Is there a bond in the 7iφ state of an electron and the charges 1 and 1/3?

An electron in ℝ³ has H = −½Δ − 1/r_A − 1/(3r_B) in atomic units, with A and B fixed R apart. In ξ = (r_A+r_B)/R and η = (r_B−r_A)/R, the level that becomes 7i in the united atom, 7iφ, has axial angular momentum m = 3, no node in ξ and 3 nodes in η. With its energy E(R), does W = E + 1/(3R) have a well, or dip under its limit at infinite R?

Bounds are rounded outwards (lower ones down, upper ones up), with the well's depth rounded down and distances after "good to" up. The percentage comes from the printed numbers.

4fφ, 5gφ, 6hφ and 7iφ never cross, so at large R they end at −1/32 (n = 4 on A), −1/50 (n = 5 on A), −1/72 (n = 6 on A) and −1/98 (n = 7 on A), 7iφ with parabolic numbers n₁ = 0, n₂ = 3. There W ≈ −1/98 − 21/(2R²) − 49/R³ (uncertified), which attracts at long range through the n = 7 state's dipole in the field of charge 1/3.

With E = −2p²/R², 2r_Ar_B(H−E) is the sum of X = −∂(ξ²−1)∂ + 9/(ξ²−1) + p²(ξ²−1) − (4/3)Rξ on ξ > 1 and Y = −∂(1−η²)∂ + 9/(1−η²) + p²(1−η²) − (2/3)Rη on |η| < 1. X's lowest eigenvalue α and Y's fourth β grow with p and cancel at the level, so 7iφ lies above a trial energy exactly when α + β > 0 there. On Laguerre and Legendre series, X and Y are diagonal plus a sum of squares. Dropping the squares beyond a cut gives exact floors under α and β, and zeroing the coefficients beyond it gives ceilings.
An uncertified scan of the curve suggests three distances, and their energies the trial value W = −0.01179, where p² = (1/6)R + 0.005895R²:
R = 40, p² ≈ 16.099: α ≥ −48 and β ≥ 52, so α + β ≥ 4.
R = 60, p² ≈ 31.222: α ≤ −63.93 and β ≤ 63.87, so α + β ≤ −0.06.
R = 80, p² ≈ 51.061: α ≥ −79.0 and β ≥ 79.1, so α + β ≥ 0.1.
So W is under −0.01179 at 60 but above it at 40 and 80, and has a minimum between. Shorter cuts at N Laguerre and L Legendre terms show how many that takes:
N | L | W(40) ≥ | W(60) ≤ | W(80) ≥ | well? | time
2 | 5 | −0.013989 | −0.010116 | −0.024930 | undecided | 10 ms
2 | 7 | −0.011562 | −0.011416 | −0.016644 | undecided | 20 ms
2 | 9 | −0.010993 | −0.011665 | −0.012967 | undecided | 20 ms
3 | 11 | −0.010020 | −0.011803 | −0.011817 | undecided | 20 ms
4 | 13 | −0.009960 | −0.011809 | −0.011764 | yes | 20 ms

Closer triples narrow it. W(68) is at least 5.0×10⁻⁶ under W(66) and 5.6×10⁻⁶ under W(70). W(67.8) is at least 1.0×10⁻⁷ under W(67.6) and 5.2×10⁻⁹ under W(68). So a minimum lies within 0.2 of 67.8, where W ≤ −0.011909.

Here are more enclosures along 7iφ. The kinetic energy T, and W's slope, which the virial theorem gives as −(W+T)/R from unrounded values, are uncertified.
R | E | W + 1/98 | T | slope
41 | [−0.01827, −0.01826] | [0.00006, 0.00008] | 0.0172 | −0.00017
54 | [−0.01773, −0.01772] | [−0.00136, −0.00134] | 0.0147 | −5.9×10⁻⁵
68 | [−0.01682, −0.01681] | [−0.00172, −0.00170] | 0.0119 | 3×10⁻⁷
85 | [−0.01558, −0.01557] | [−0.00146, −0.00144] | 0.00965 | 2.4×10⁻⁵
110 | [−0.01414, −0.01413] | [−0.00091, −0.00089] | 0.00923 | 1.7×10⁻⁵
170 | [−0.01254, −0.01253] | [−0.00038, −0.00036] | 0.00983 | 4.4×10⁻⁶
250 | [−0.01171, −0.01170] | [−0.00018, −0.00016] | 0.0100 | 1.4×10⁻⁶

To cover the gaps between these points, note that the product RE falls as R grows, with slope −T. So a floor under E at R keeps W ≥ −0.0135 inwards as far as (RE + 1/3)/(−0.0135):
E(250) ≥ −0.0118 gives RW ≥ −2.95 + 1/3, good to 194.
E(194) ≥ −0.0123 gives RW ≥ −2.3862 + 1/3, good to 153.
E(153) ≥ −0.0129 gives RW ≥ −1.9737 + 1/3, good to 122.
E(122) ≥ −0.0137 gives RW ≥ −1.6714 + 1/3, good to 100.
E(100) ≥ −0.0147 gives RW ≥ −1.47 + 1/3, good to 85.
E(85) ≥ −0.0156 gives RW ≥ −1.326 + 1/3, good to 74.
E(74) ≥ −0.0164 gives RW ≥ −1.2136 + 1/3, good to 65.3.
E(65.3) ≥ −0.0171 gives RW ≥ −1.11663 + 1/3, good to 58.1.
E(58.1) ≥ −0.0175 gives RW ≥ −1.01675 + 1/3, good to 50.7.
E(50.7) ≥ −0.0179 gives RW ≥ −0.90753 + 1/3, good to 42.6.
E(42.6) ≥ −0.0183 gives RW ≥ −0.77958 + 1/3, good to 33.1.
E(33.1) ≥ −0.0184 gives RW ≥ −0.60904 + 1/3, good to 21.
E(21) ≥ −0.0184 gives RW ≥ −0.3864 + 1/3, good to 4.
E(4) ≥ −0.0182 gives RW ≥ −0.0728 + 1/3, good to 0.
That is 14 steps. W ≥ −0.0122 takes 32 steps (0.4 s). W ≥ −0.01195 takes 83 steps (1.2 s).

So the least W for R ≤ 250 is in [−0.01195, −0.011909], a gap of 2.4% of the depth 0.00170 that comes next. 7iφ is bound by at least 0.00170 hartree (0.046 eV) against −1/98. Multiplying both charges by t, at R/t, multiplies E by t² and the repulsion by t³, so it stays bound for t < 1 + 0.00170×67.8/(1/3), which is at least 1.34.